Which operators carry a lower bound: 8 electrons in 6 orbitals of [O=CHO···CH₃···H]⁻ with C1 1.52 Å from O5 and 2.27 Å from H9

The reacting complex [O=CHO···CH₃···H]⁻, with C1 1.52 Å from O5 and 2.27 Å from H9, in a straight line. Bond lengths in Å: C1–H3 1.08. We keep 8 electrons in 6 atom-centred combinations of RHF/6-31G orbitals, and freeze the other 26. They are 1 = sp(O5), 2 = sp(C1→O5), 3 = sp(O5→C1), 4 = sp(C1→H3), 5 = s(H3), 6 = s(H9).

Let a_p and b_p remove an up and a down electron from orbital p, and E_pq = a_p†a_q + b_p†b_q. Then H = Σ h_pq E_pq + ½ Σ (pq|rs) (E_pq E_rs − δ_qr E_ps) is defined by these rounded integrals, with h_pq = h_qp and (pq|rs) = (qp|rs) = (rs|pq). Any others are set to zero. That can drop small repulsion integrals, apart from their mean field, which we add to h. With that and the rounding, this H is only a model of the active space. Energies are in millihartree.
h11 = −3453, h22 = −2785, h33 = −3686, h44 = −2752, h55 = −2183, h66 = −1581, h12 = −71, h13 = −307, h14 = 33, h15 = −11, h16 = −7, h23 = −387, h24 = −156, h25 = −34, h26 = −24, h34 = −37, h35 = −23, h36 = 4, h45 = −420, h46 = 2, h56 = −2
(11|11) = 891, (11|22) = 342, (11|33) = 707, (11|44) = 284, (11|55) = 218, (11|66) = 135, (22|22) = 693, (22|33) = 469, (22|44) = 636, (22|55) = 378, (22|66) = 229, (33|33) = 996, (33|44) = 372, (33|55) = 266, (33|66) = 154, (44|44) = 804, (44|55) = 498, (44|66) = 238, (55|55) = 830, (55|66) = 229, (66|66) = 547
(12|12) = 7, (13|13) = 58, (23|23) = 14, (24|24) = 68, (25|25) = 5, (26|26) = 5, (45|45) = 14
(11|12) = 29, (11|13) = 12, (11|14) = 7, (11|15) = 5, (11|23) = −12, (11|24) = 22, (11|25) = 9, (11|26) = 14, (11|34) = −15, (11|36) = −10, (11|45) = −4, (22|12) = −33, (22|13) = 28, (22|14) = −5, (22|23) = 16, (22|24) = 27, (22|25) = 8, (22|26) = 33, (22|34) = 4, (22|45) = −14, (22|56) = −5, (33|13) = 59, (33|23) = 14, (33|24) = 42, (33|25) = 10, (33|26) = 23, (33|34) = −16, (33|36) = −12, (33|45) = −5, (33|56) = −4, (44|12) = −32, (44|13) = 20, (44|14) = −4, (44|15) = −5, (44|23) = −4, (44|24) = 17, (44|26) = 27, (44|34) = 5, (44|45) = 6, (44|46) = −10, (44|56) = −9, (55|12) = −16, (55|13) = 9, (55|14) = −4, (55|15) = −9, (55|24) = 11, (55|25) = −15, (55|26) = 5, (55|34) = 4, (55|45) = 27, (55|46) = −5, (55|56) = −20, (66|12) = −7, (66|13) = 6, (66|23) = −8, (66|24) = −19, (66|25) = −7, (66|26) = −4, (66|34) = 4, (66|36) = −5, (66|46) = 5
(12|13) = −7, (13|23) = 4, (14|24) = −6, (23|24) = 10, (24|26) = 5, (24|34) = −4, (24|46) = 4

E₀ is the lowest energy of this finite-basis H for 8 electrons with total spin 0. ⟨H⟩ is linear in the moments γ_pq = ⟨E_pq⟩ and Γ(pq|rs) = ⟨E_pq E_rs⟩ − δ_qr γ_ps, the spin-free one- and two-electron reduced density matrices (RDMs). As H is real, we can take the state to be real, with γ_pq = γ_qp and Γ(pq|rs) = Γ(rs|pq) = Γ(qp|sr). Minimizing ⟨H⟩ over all values of the moments that meet a chosen set of necessary conditions is a semidefinite program, and gives a lower bound (the variational 2-RDM method, or bootstrap).

Our operators are the excitations E_pq, the triplet excitations M_pq = √6 b_p†a_q, the singlet pairs S_pq = b_q a_p + b_p a_q, the triplet pairs T_pq = √6 a_q a_p, the hole pairs S† and T†, and c_p = √2 a_p and c†. The square roots only clear fractions. Averaging a state over all directions of its spin leaves γ and Γ unchanged, so we always do so, for trial states too. Then γ and Γ determine the averages of our operators' products. Normal ordering gives
⟨M_pq†M_rs⟩ = 3δ_pr γ_qs − Γ(qp|rs) − 2Γ(qs|rp)
⟨S_pq†S_rs⟩ = Γ(pr|qs) + Γ(ps|qr)
⟨T_pq†T_rs⟩ = Γ(pr|qs) − Γ(ps|qr)
For holes, add 2δ_pq w_rs + 2δ_rs w_pq − δ_ps w_rq − δ_rq w_ps to each Γ(pq|rs), where w = δ − γ.

The N-representability conditions that we impose are:
- Sum rules, two for the number of electrons and one for the total spin: R = Σ γ_pp − 8, R_pq = Σ_r Γ(pq|rr) − 7γ_pq and V_pq = Σ_r Γ(pr|rq) + 2γ_pq are zero.
- Box bounds: 0 ≤ γ_pp ≤ 2, 0 ≤ Γ(pp|qq) ≤ 4, and any other γ is within ±1 and Γ within ±2.
- ⟨A†A⟩ ≥ 0 for each single operator A above.
- The square O†O has ⟨O†O⟩ ≥ 0 for every real combination O of the operators in a chosen basis, so that their moment matrix ⟨A†B⟩ is positive semidefinite. It has a block for each type of operator, and the constant 1 counts as type E. Complete blocks give the P (S, T), Q (S†, T†) and G (E, M) conditions.

This H is small enough to diagonalize, so we do that first. To make a trial state, we take the main kets of the exact lowest state, and optimize and round their amplitudes. This trial state, which we don't normalize, gives an upper bound. In its kets, pq creates the singlet pair a_p†b_q† + a_q†b_p†, and pp creates a_p†b_p†.
ψ = 100|11 33 44 66⟩ + 97|11 33 45 66⟩ + 70|11 23 45 66⟩ + 67|11 23 44 66⟩ + 65|11 33 55 66⟩ + 49|11 23 55 66⟩ + 32|11 22 45 66⟩ + 29|11 22 44 66⟩ − 28|11 26 33 45⟩ − 26|11 26 33 44⟩ + 24|11 22 55 66⟩ − 21|11 26 33 55⟩ + 19|11 22 36 45⟩ + 17|11 22 36 44⟩ + 15|11 22 36 55⟩ − 7|11 35 44 66⟩ + 6|15 33 44 66⟩ + 5|11 22 33 45⟩ − 5|11 22 33 66⟩ + 4|11 22 33 44⟩ + 4|11 22 33 55⟩ + 4|11 33 44 56⟩ − 4|11 33 46 55⟩ + 4|11 34 55 66⟩ − 4|14 33 55 66⟩ − 3|11 25 44 66⟩ + 3|15 23 44 66⟩ − 2|11 22 34 66⟩ − 2|11 22 35 66⟩ + 2|11 24 35 66⟩ + 2|11 24 55 66⟩ − 2|11 25 36 44⟩ − 2|13 22 44 66⟩ − 2|13 22 45 66⟩ − 2|14 23 55 66⟩ − 2|22 33 44 66⟩ − 2|22 33 45 66⟩ − |11 23 46 55⟩ + |11 24 36 55⟩ − |12 33 55 66⟩ + |14 26 33 55⟩ + |15 22 44 66⟩ − |15 26 33 44⟩ − |22 33 55 66⟩
Its energy is U ≈ −13691.000, and its correlation energy, counted from the determinant of its most occupied natural orbitals, is 30. The orbitals hold 2.00, 0.65, 1.45, 1.14, 0.86 and 1.90 electrons. By the gap we mean U minus the lower bound, and by a gain or loss a rise or fall of the lower bound. We also use E₀ to judge our progress and decide when to stop.

We start with all 157 operators in the basis. The bound is then −13692.975, and the gap is 1.975. Adding the T1 and T2 conditions as well, ⟨O†O + OO†⟩ ≥ 0 for every cubic O, would leave 1.010. The question is which of our operators the bound needs, if we let the gap grow to a limit of about 7.9. Choices are made before rounding, and ties or very near ties are broken arbitrarily. Gains, losses and computed bounds follow from the rounded gaps, so a very small gain or loss shows as zero. Moments, matrix entries, weights and other diagnostics are each rounded from unrounded values, so they can disagree in the last digits, or show as zero when small. Numbers are computed in floating point unless they are called proved. Proved bounds are rounded outwards, and the windows between them come from the printed numbers, as do percentages. By the minimizer we mean the optimal moments, taken near their analytic centre if they aren't unique.

Leaving aside the smallest blocks:
block | operators | gap without it | gap with no other block
E | 37 | 23.16 | 58.4
M | 36 | 4.43 | 63.5
S | 21 | 2.559 | 2422
S† | 21 | 4.75 | 1315
T | 15 | 1.975 | 3955
T† | 15 | 2.577 | 3313

The dual solution is a certificate: it writes ⟨H⟩ as the bound plus nonnegative terms, such as weighted squares. A term's slack is its value in ψ, so the slacks add up to the gap and show where the bound, or ψ, falls short. In a tight certificate, an operator's square can therefore have a large weight only if the operator nearly annihilates ψ. A certificate's split into squares isn't unique, so squares that we quote in different places can come from different splits.

These are some of the certificate's main squares:
weight | operator | slack
320 | E55 + 0.49 E45 − 0.35 E54 − 1.03 + … | 0.37
204 | E44 − 0.45 E45 + 0.36 E32 − 1.11 + … | 0.27
108 | E32 + 0.93 E22 − 0.57 E33 − 0.56 + … | 0.14
47 | M44 + 0.55 M54 + 0.44 M55 + 0.3 M32 + … | 0.16
39 | S22 − 0.97 S23 + 0.5 S26 + 0.37 S33 + … | 0.07
The operator E55 − 0.9 E54 takes an electron from the antibonding combination of s(H3) and sp(C1→H3), φ5 − 0.9φ4 (where φ_p is orbital p), which holds only 0.02 electrons. So its square averages to only 0.060 in ψ, against 1.1 for E55 alone.
The operator E44 − 1.2 E45 takes an electron from the antibonding combination of sp(C1→H3) and s(H3), φ4 − 1.2φ5, which holds only 0.02 electrons. So its square averages to only 0.076 in ψ, against 1.7 for E44 alone.
The operator E32 − 0.6 E33 takes an electron from the antibonding combination of sp(C1→O5) and sp(O5→C1), φ2 − 0.6φ3, which holds only 0.12 electrons. So its square averages to only 0.062 in ψ, against 1.0 for E32 alone.

Losses from leaving out sum rules instead: the R_pp → 0.000; the other R_pq → 0.000; the spin rules → 0.118; all but R → 0.354.

We first remove the whole of blocks T, c and c†, which leaves a gap of 1.975. We then try removing each operator in turn, and drop E11, E16, M11, M15, M41, M66, S13, S14, S15, S16, S14†, T14† and T15†, which add little. That leaves a gap of 2.014. From here we remove one operator at a time. Removing an operator is like adding an infinite ε to its diagonal entry in the moment matrix. As ε grows, the bound falls at the rate Z, the operator's diagonal entry in the certificate's Gram matrix. But Z shrinks as other operators take over, at first over the range r = −Z/(dZ/dε). So Zr is a rough guide to the loss. It is usually too low, and far too low if the others can't take over fully. One extra solve gives Z and r for every operator, from the interior-point solver's Hessian on the central path at a barrier weight of gap/200. The first time, we try every removal by solving again. After that we try the four with the least Zr, five at random, and those that lost least when last tried. We take the one that loses least, and the tables show it with a random sample of the others that we tried.

Next we remove these, with the gap after each: M42 → 2.018; M61 → 2.024; M16 → 2.030; M34 → 2.037; M65 → 2.043; S46 → 2.050; T24† → 2.060; M46 → 2.070; E61 → 2.078; M13 → 2.083; M56 → 2.093; M21 → 2.104; M24 → 2.119; M64 → 2.128; S56 → 2.146.

With 102 operators left, the gap is 2.146. We try 14 removals, and show 7.
operator | Z | r | Zr | loss
E51 | 0.68 | 0.036 | 0.024 | 0.021
M26 | 1.6 | 0.037 | 0.059 | 0.077
M33 | 8.1 | 0.0026 | 0.021 | 0.028
M35 | 1.4 | 0.024 | 0.034 | 0.041
S23 | 34 | 0.0045 | 0.15 | 0.376
S35 | 2.3 | 0.013 | 0.030 | 0.043
T35† | 1.2 | 0.019 | 0.023 | 0.023
We remove E51, which moves an electron from sp(O5) to s(H3).

With 101 operators left, the gap is 2.167. We try 12 removals, and show 8.
operator | Z | r | Zr | loss
E13 | 68 | 0.00033 | 0.022 | 0.159
E24 | 46 | 0.010 | 0.46 | 0.746
E54 | 61 | 0.041 | 2.5 | 2.44
M33 | 8.2 | 0.0027 | 0.022 | 0.029
S15† | 20 | 0.00090 | 0.018 | 0.036
S56† | 21 | 0.0012 | 0.025 | 0.047
T35† | 1.2 | 0.018 | 0.022 | 0.020
T56† | 8.7 | 0.0029 | 0.025 | 0.055
We remove T35†, which puts a triplet pair into sp(O5→C1) and s(H3).
The new minimizer has Γ(45|56) = 0.055 (0.038 in ψ; coefficient 0 in ⟨H⟩) and Γ(46|55) = −0.049 (−0.034 in ψ; coefficient −10 in ⟨H⟩, counting every term with this moment). For A = T13†, B = T45†, C = T56† and D = T35†,
⟨A†A⟩ = 6 − 3γ11 − 3γ33 + Γ(11|33) − Γ(13|31) = 0.00128
⟨A†B⟩ = Γ(14|35) − Γ(15|34) = 0.00069, ⟨B†B⟩ = 6 − 3γ44 − 3γ55 + Γ(44|55) − Γ(45|54) = 0.00158
⟨A†C⟩ = Γ(15|36) − Γ(16|35) = 0.01423, ⟨B†C⟩ = 3γ46 + Γ(45|56) − Γ(46|55) = 0.00970, ⟨C†C⟩ = 6 − 3γ55 − 3γ66 + Γ(55|66) − Γ(56|65) = 0.1691
⟨A†D⟩ = 3γ15 + Γ(13|35) − Γ(15|33) = 0.03499, ⟨B†D⟩ = −3γ34 + Γ(34|55) − Γ(35|54) = 0.0169, ⟨C†D⟩ = 3γ36 + Γ(35|56) − Γ(36|55) = 0.3891, ⟨D†D⟩ = 6 − 3γ33 − 3γ55 + Γ(33|55) − Γ(35|53) = 0.9240
So O = A − 0.8B + 0.4C − 0.2D has ⟨O†O⟩ = −0.00046, against 0.0019 in ψ.

Next we remove these, with the gap after each: M33 → 2.214; M14 → 2.241; E31 → 2.268.

With 97 operators left, the gap is 2.268. We try 12 removals, and show 7.
operator | Z | r | Zr | loss
M63 | 14 | 0.0020 | 0.028 | 0.035
S25 | 3.5 | 0.0089 | 0.031 | 0.056
S35 | 2.2 | 0.014 | 0.031 | 0.035
S15† | 20 | 0.0011 | 0.022 | 0.061
S36† | 37 | 0.0014 | 0.052 | 0.103
T16† | 81 | 0.0012 | 0.10 | 0.033
T56† | 7.1 | 0.0038 | 0.027 | 0.047
We remove T16†, which puts a triplet pair into sp(O5) and s(H9).
The new minimizer has Γ(12|63) = 0.007 (0.000 in ψ; coefficient 0 in ⟨H⟩). For A = T16† and B = T23†,
⟨A†A⟩ = 6 − 3γ11 − 3γ66 + Γ(11|66) − Γ(16|61) = 0
⟨A†B⟩ = Γ(12|63) − Γ(13|62) = 0.0025, ⟨B†B⟩ = 6 − 3γ22 − 3γ33 + Γ(22|33) − Γ(23|32) = 0.007
So O = A − 0.3B has ⟨O†O⟩ = −0.00087, against 0.00025 in ψ.

With 96 operators left, the gap is 2.301. We try 12 removals, and show 6.
operator | Z | r | Zr | loss
E63 | 25 | 0.0015 | 0.038 | 0.046
M43 | 0.90 | 0.043 | 0.039 | 0.067
M63 | 18 | 0.0023 | 0.041 | 0.069
S35 | 2.3 | 0.014 | 0.032 | 0.036
S46† | 15 | 0.0021 | 0.032 | 0.052
T56† | 6.8 | 0.0040 | 0.027 | 0.044
We remove S35, which takes a singlet pair from sp(O5→C1) and s(H3).

Next we remove these, with the gap after each: T56† → 2.378; S46† → 2.416; S25† → 2.464; S11 → 2.515; S12 → 2.560; S66 → 2.611; S36 → 2.614; S25 → 2.651; S24 → 2.673; S33 → 2.723; S34† → 2.771; S34 → 2.834; T25† → 2.898; T46† → 2.933; S36† → 3.02; S15† → 3.12.

With 79 operators left, the gap is 3.12. We try 17 removals, and show 8.
operator | Z | r | Zr | loss
E36 | 18 | 0.013 | 0.23 | 0.40
M23 | 2.6 | 0.017 | 0.044 | 0.11
M51 | 0.057 | 1.3 | 0.074 | 0.14
M52 | 0.65 | 0.12 | 0.078 | 0.14
S24† | 3.2 | 0.031 | 0.10 | 0.22
T12† | 141 | 0.0038 | 0.54 | 0.33
T26† | 23 | 0.0025 | 0.058 | 0.11
T36† | 15 | 0.0026 | 0.039 | 0.17
We remove T26†, which puts a triplet pair into sp(C1→O5) and s(H9).
The new minimizer has Γ(25|64) = −0.015 (−0.004 in ψ; coefficient 0 in ⟨H⟩) and γ55 = 0.866 (0.862 in ψ). For A = T45† and B = T26†,
⟨A†A⟩ = 6 − 3γ44 − 3γ55 + Γ(44|55) − Γ(45|54) = 0.0004
⟨A†B⟩ = Γ(24|65) − Γ(25|64) = 0.0042, ⟨B†B⟩ = 6 − 3γ22 − 3γ66 + Γ(22|66) − Γ(26|62) = 0.005
So O = A − 0.6B has ⟨O†O⟩ = −0.0028, against 0.0032 in ψ.

With 78 operators left, the gap is 3.23. We try 11 removals, and show 7.
operator | Z | r | Zr | loss
M23 | 2.1 | 0.017 | 0.036 | 0.08
M63 | 17 | 0.0044 | 0.075 | 0.12
S22 | 6.8 | 0.017 | 0.12 | 0.26
S23† | 102 | 0.0051 | 0.52 | 1.18
S56† | 12 | 0.0035 | 0.042 | 0.23
T36† | 13 | 0.0026 | 0.034 | 0.15
T45† | 21 | 0.0019 | 0.040 | 0.13
We remove M23, which moves an electron from sp(O5→C1) to sp(C1→O5) and flips its spin. That makes S23† matter more: its loss rises from 1.18 to 3.19.

Next we remove these, with the gap after each: M52 → 3.41; M51 → 3.47.

With 75 operators left, the gap is 3.47. We try 10 removals, and show 8.
operator | Z | r | Zr | loss
E41 | 0.50 | 0.31 | 0.16 | 0.30
M36 | 4.7 | 0.054 | 0.25 | 0.50
M45 | 22 | 0.010 | 0.22 | 1.54
M53 | 0.93 | 0.10 | 0.093 | 0.18
S26 | 0.49 | 0.14 | 0.069 | 0.14
S55 | 8.0 | 0.0095 | 0.076 | 0.12
S56† | 13 | 0.0033 | 0.043 | 0.56
T36† | 18 | 0.0020 | 0.036 | 0.22
We remove S55, which takes a singlet pair from s(H3). That makes M44 matter more: its loss rises from 0.32 to 0.46.

With 74 operators left, the gap is 3.59. We try 10 removals, and show 7.
operator | Z | r | Zr | loss
E26 | 6.1 | 0.027 | 0.16 | 0.71
E32 | 173 | 0.010 | 1.7 | 3.46
E43 | 17 | 0.033 | 0.56 | 1.28
M26 | 1.0 | 0.15 | 0.15 | 0.33
S56† | 11 | 0.0034 | 0.037 | 0.55
T36† | 18 | 0.0020 | 0.036 | 0.20
T45† | 26 | 0.0019 | 0.049 | 0.09
We remove T45†, which puts a triplet pair into sp(C1→H3) and s(H3).
The new minimizer has γ55 = 0.866 (0.862 in ψ) and Γ(35|64) = −0.005 (0.002 in ψ; coefficient 0 in ⟨H⟩). For A = T45†, B = T36† and C = T23†,
⟨A†A⟩ = 6 − 3γ44 − 3γ55 + Γ(44|55) − Γ(45|54) = 0
⟨A†B⟩ = Γ(34|65) − Γ(35|64) = 0.0019, ⟨B†B⟩ = 6 − 3γ33 − 3γ66 + Γ(33|66) − Γ(36|63) = 0.001
⟨A†C⟩ = Γ(24|35) − Γ(25|34) = −0.0045, ⟨B†C⟩ = 3γ26 + Γ(23|36) − Γ(26|33) = 0.002, ⟨C†C⟩ = 6 − 3γ22 − 3γ33 + Γ(22|33) − Γ(23|32) = 0.007
So O = A − 0.6B + 0.5C has ⟨O†O⟩ = −0.0059, against 0.0028 in ψ.

Next we remove these, with the gap after each: S26 → 3.73; S22 → 3.73; S23 → 3.73; S44 → 3.73; S45 → 3.73; M43 → 3.89; M25 → 4.05.

With 66 operators left, the gap is 4.05. We try 11 removals, and show 6.
operator | Z | r | Zr | loss
E41 | 0.59 | 0.32 | 0.19 | 0.33
S12† | 83 | 0.0011 | 0.091 | 0.22
S13† | 193 | 0.0028 | 0.54 | 0.26
S56† | 14 | 0.0029 | 0.041 | 0.54
T13† | 251 | 0.0037 | 0.93 | 0.43
T36† | 17 | 0.0024 | 0.041 | 0.15
We remove T36†, which puts a triplet pair into sp(O5→C1) and s(H9).
The new minimizer has Γ(16|33) = 0.06 (0.00 in ψ; coefficient 0 in ⟨H⟩). For A = T13† and B = T36†,
⟨A†A⟩ = 6 − 3γ11 − 3γ33 + Γ(11|33) − Γ(13|31) = 0.00
⟨A†B⟩ = 3γ16 + Γ(13|36) − Γ(16|33) = −0.064, ⟨B†B⟩ = 6 − 3γ33 − 3γ66 + Γ(33|66) − Γ(36|63) = 0.00
So O = A + B has ⟨O†O⟩ = −0.13, against 0.001 in ψ.

Next we remove these, with the gap after each: M31 → 4.32; S35† → 4.48; M53 → 4.63; M26 → 4.81.

With 61 operators left, the gap is 4.81. We try 11 removals, and show 8.
operator | Z | r | Zr | loss
E26 | 4.5 | 0.027 | 0.12 | 0.90
E34 | 54 | 0.014 | 0.76 | 6.14
E46 | 3.6 | 0.029 | 0.10 | 0.23
E65 | 65 | 0.011 | 0.72 | 1.03
M63 | 14 | 0.012 | 0.17 | 0.24
S24† | 1.2 | 0.065 | 0.078 | 0.31
S26† | 33 | 0.0032 | 0.11 | 0.28
S33† | 117 | 0.023 | 2.7 | 120.5
We remove E46, which moves an electron from s(H9) to sp(C1→H3).

With 60 operators left, the gap is 5.04. We try 10 removals, and show 8.
operator | Z | r | Zr | loss
E25 | 24 | 0.043 | 1.0 | 2.50
E33 | 73 | 0.0030 | 0.22 | 6.77
M36 | 0.68 | 0.22 | 0.15 | 0.18
M45 | 26 | 0.010 | 0.26 | 1.45
M54 | 31 | 0.021 | 0.65 | 1.46
M63 | 14 | 0.011 | 0.15 | 0.21
S24† | 1.3 | 0.083 | 0.11 | 0.42
S56† | 8.3 | 0.0080 | 0.066 | 1.10
We remove M36, which moves an electron from s(H9) to sp(O5→C1) and flips its spin.
The new minimizer has Γ(22|36) = 0.299 (0.294 in ψ; coefficient 0 in ⟨H⟩) and Γ(22|33) = 0.645 (0.632 in ψ). For A = M62, B = M32, C = M36 and D = M35,
⟨A†A⟩ = 3γ22 − 2Γ(22|66) − Γ(26|62) = 0.11097
⟨A†B⟩ = −2Γ(22|36) − Γ(23|62) = −0.18909, ⟨B†B⟩ = 3γ22 − 2Γ(22|33) − Γ(23|32) = 0.3582
⟨A†C⟩ = −3Γ(26|36) = 0.0840, ⟨B†C⟩ = 3γ26 − Γ(23|36) − 2Γ(26|33) = −0.3619, ⟨C†C⟩ = 3γ66 − 2Γ(33|66) − Γ(36|63) = 1.535
⟨A†D⟩ = −2Γ(25|36) − Γ(26|35) = 0.0295, ⟨B†D⟩ = 3γ25 − Γ(23|35) − 2Γ(25|33) = 0.015, ⟨C†D⟩ = 3γ56 − 2Γ(33|56) − Γ(35|63) = 0.049, ⟨D†D⟩ = 3γ55 − 2Γ(33|55) − Γ(35|53) = 0.76
So O = A + 0.6B + 0.09C − 0.06D has ⟨O†O⟩ = −0.00093, against 0.0044 in ψ.

With 59 operators left, the gap is 5.22. We try 14 removals, and show 5.
operator | Z | r | Zr | loss
M35 | 0.23 | 0.66 | 0.15 | 0.28
M55 | 21 | 0.011 | 0.23 | 0.29
S11† | 210 | 0.015 | 3.2 | 116.0
S12† | 80 | 0.0021 | 0.17 | 0.48
T12† | 120 | 0.0059 | 0.71 | 0.56
We remove M35, which moves an electron from s(H3) to sp(O5→C1) and flips its spin.
The new minimizer has Γ(23|66) = 1.626 (1.636 in ψ; coefficient −16 in ⟨H⟩) and Γ(22|36) = 0.300 (0.294 in ψ; coefficient 0 in ⟨H⟩). For A = M62, B = M32, C = M63 and D = M35,
⟨A†A⟩ = 3γ22 − 2Γ(22|66) − Γ(26|62) = 0.1111
⟨A†B⟩ = −2Γ(22|36) − Γ(23|62) = −0.1901, ⟨B†B⟩ = 3γ22 − 2Γ(22|33) − Γ(23|32) = 0.358
⟨A†C⟩ = 3γ23 − 2Γ(23|66) − Γ(26|63) = 0.1507, ⟨B†C⟩ = −3Γ(23|63) = −0.235, ⟨C†C⟩ = 3γ33 − 2Γ(33|66) − Γ(36|63) = 0.228
⟨A†D⟩ = −2Γ(25|36) − Γ(26|35) = 0.052, ⟨B†D⟩ = 3γ25 − Γ(23|35) − 2Γ(25|33) = 0.033, ⟨C†D⟩ = −3Γ(35|36) = −0.014, ⟨D†D⟩ = 3γ55 − 2Γ(33|55) − Γ(35|53) = 0.76
So O = A + 0.3B − 0.3C − 0.1D has ⟨O†O⟩ = −0.0040, against 0.0076 in ψ.

Next we remove M55, which leaves a gap of 5.74.

With 57 operators left, the gap is 5.74. We try 15 removals, and show 7.
operator | Z | r | Zr | loss
E41 | 0.64 | 0.43 | 0.28 | 0.42
M12 | 34 | 0.0056 | 0.19 | 0.32
M44 | 73 | 0.069 | 5.0 | 4.79
S12† | 72 | 0.0025 | 0.18 | 0.54
S55† | 6.7 | 0.024 | 0.16 | 0.54
S56† | 12 | 0.011 | 0.13 | 1.25
T13† | 258 | 0.0056 | 1.4 | 0.67
We remove M12, which moves an electron from sp(C1→O5) to sp(O5) and flips its spin.
The new minimizer has Γ(15|42) = −0.019 (0.000 in ψ; coefficient 0 in ⟨H⟩) and Γ(11|22) = 1.309 (1.297 in ψ). For A = M12, B = M44 and C = M54,
⟨A†A⟩ = 3γ22 − 2Γ(11|22) − Γ(12|21) = 0.002
⟨A†B⟩ = −Γ(12|44) − 2Γ(14|42) = −0.022, ⟨B†B⟩ = 3γ44 − 3Γ(44|44) = 1.749
⟨A†C⟩ = −Γ(12|45) − 2Γ(15|42) = 0.032, ⟨B†C⟩ = −3Γ(44|45) = −1.697, ⟨C†C⟩ = 3γ44 − 2Γ(44|55) − Γ(45|54) = 1.649
So O = A − 0.7B − 0.7C has ⟨O†O⟩ = −0.010, against 0.0073 in ψ.

Next we remove S13†, which leaves a gap of 6.35.

With 55 operators left, the gap is 6.35. We try 10 removals, and show 7.
operator | Z | r | Zr | loss
1 | 1463 | 0.00022 | 0.32 | 16.97
E41 | 0.78 | 0.50 | 0.39 | 0.83
S12† | 23 | 0.0061 | 0.14 | 0.39
S24† | 1.4 | 0.10 | 0.14 | 0.45
S55† | 7.5 | 0.026 | 0.20 | 0.58
S56† | 10 | 0.013 | 0.13 | 1.49
T12† | 101 | 0.0078 | 0.79 | 1.37
We remove S12†, which puts a singlet pair into sp(O5) and sp(C1→O5). That makes the constant matter more: its loss rises from 16.97 to 56.0.
The new minimizer has Γ(14|24) = 0.008 (0.000 in ψ; coefficient −12 in ⟨H⟩) and γ56 = 0.053 (0.031 in ψ; coefficient −4 in ⟨H⟩). For A = S12†, B = S44†, C = S55† and D = S56†,
⟨A†A⟩ = 2 − γ11 − γ22 + Γ(11|22) + Γ(12|21) = 0.006
⟨A†B⟩ = 2Γ(14|24) = 0.015, ⟨B†B⟩ = 4 − 4γ44 + 2Γ(44|44) = 0.554
⟨A†C⟩ = 2Γ(15|25) = −0.008, ⟨B†C⟩ = 2Γ(45|45) = 0.773, ⟨C†C⟩ = 4 − 4γ55 + 2Γ(55|55) = 1.09
⟨A†D⟩ = Γ(15|26) + Γ(16|25) = −0.025, ⟨B†D⟩ = 2Γ(45|46) = −0.026, ⟨C†D⟩ = −2γ56 + 2Γ(55|56) = −0.044, ⟨D†D⟩ = 2 − γ55 − γ66 + Γ(55|66) + Γ(56|65) = 0.06
So O = A − 0.7B + 0.5C + 0.4D has ⟨O†O⟩ = −0.034, against 0.0047 in ψ.

Next we remove these, with the gap after each: S24† → 7.15; S55† → 7.57.

Every removal that we try now would take the gap past our limit, so we stop. A check of all the removals shows that the cheapest, of M63, would raise it to 8.21. We end with these 52 operators, for which the bound is −13698.57 and the gap is 7.57:
Block E: all but E11, E16, E31, E46, E51 and E61
Block M: M22, M32, M44, M45, M54, M62, M63
Block S†: S11†, S16†, S22†, S23†, S26†, S33†, S44†, S45†, S56†, S66†
Block T†: T12†, T13†, T23†, T34†

Losses don't add. Two operators that can stand in for each other lose more together than the sum, and two that need each other lose less. We try a random 40 of the 900 pairs that share an orbital or a block. These are the three that lose most relative to the sum, the two that lose least, and three more at random:
A | B | without A | without B | without both
E12 | E33 | 55.7 | 278.7 | 354
E12 | T12† | 55.7 | 17.91 | 59.2
E24 | E43 | 4.45 | 3.02 | 13.97
E24 | E56 | 4.45 | 2.22 | 14.98
E24 | E62 | 4.45 | 3.56 | 32.8
E44 | E56 | 255.6 | 2.22 | 259.1
M22 | S26† | 1.40 | 0.66 | 1.74
S22† | S23† | 4.17 | 6.86 | 7.79

The sum-of-squares certificate for the conditions that we chose, rounded to rational numbers and verified in exact arithmetic, proves E₀ ≥ −13698.57. These are some of its main squares:
weight | operator | slack
333 | E44 + 0.45 E22 + 0.38 E55 − 2.13 + … | 0.7
274 | E55 + 0.48 E45 − 0.36 E54 − 1.31 + … | 0.6
180 | E32 − 0.65 E33 + 0.64 E22 + 0.32 E12 + … | 0.4
94 | E24 + 0.61 E34 − 0.45 E25 − 0.42 E64 + … | 0.9
92 | S44† + 0.69 S45† + 0.09 S26† + 0.07 S22† + … | 0.7
89 | M44 + 0.77 M54 − 0.37 M45 − 0.25 M62 + … | 0.3
The operator E33 − 1.6 E32 takes an electron from the antibonding combination of sp(O5→C1) and sp(C1→O5), φ3 − 1.6φ2, which holds only 0.12 electrons. So its square averages to only 0.16 in ψ, against 2.4 for E33 alone.

With the trial state, we have proved −13698.57 ≤ E₀ ≤ −13691.00, a window of 7.57, or 25% of ψ's correlation energy. Our earlier diagonalization gave E₀ ≈ −13692.01, so the lower bound is off by 6.56 and the upper by 1.01.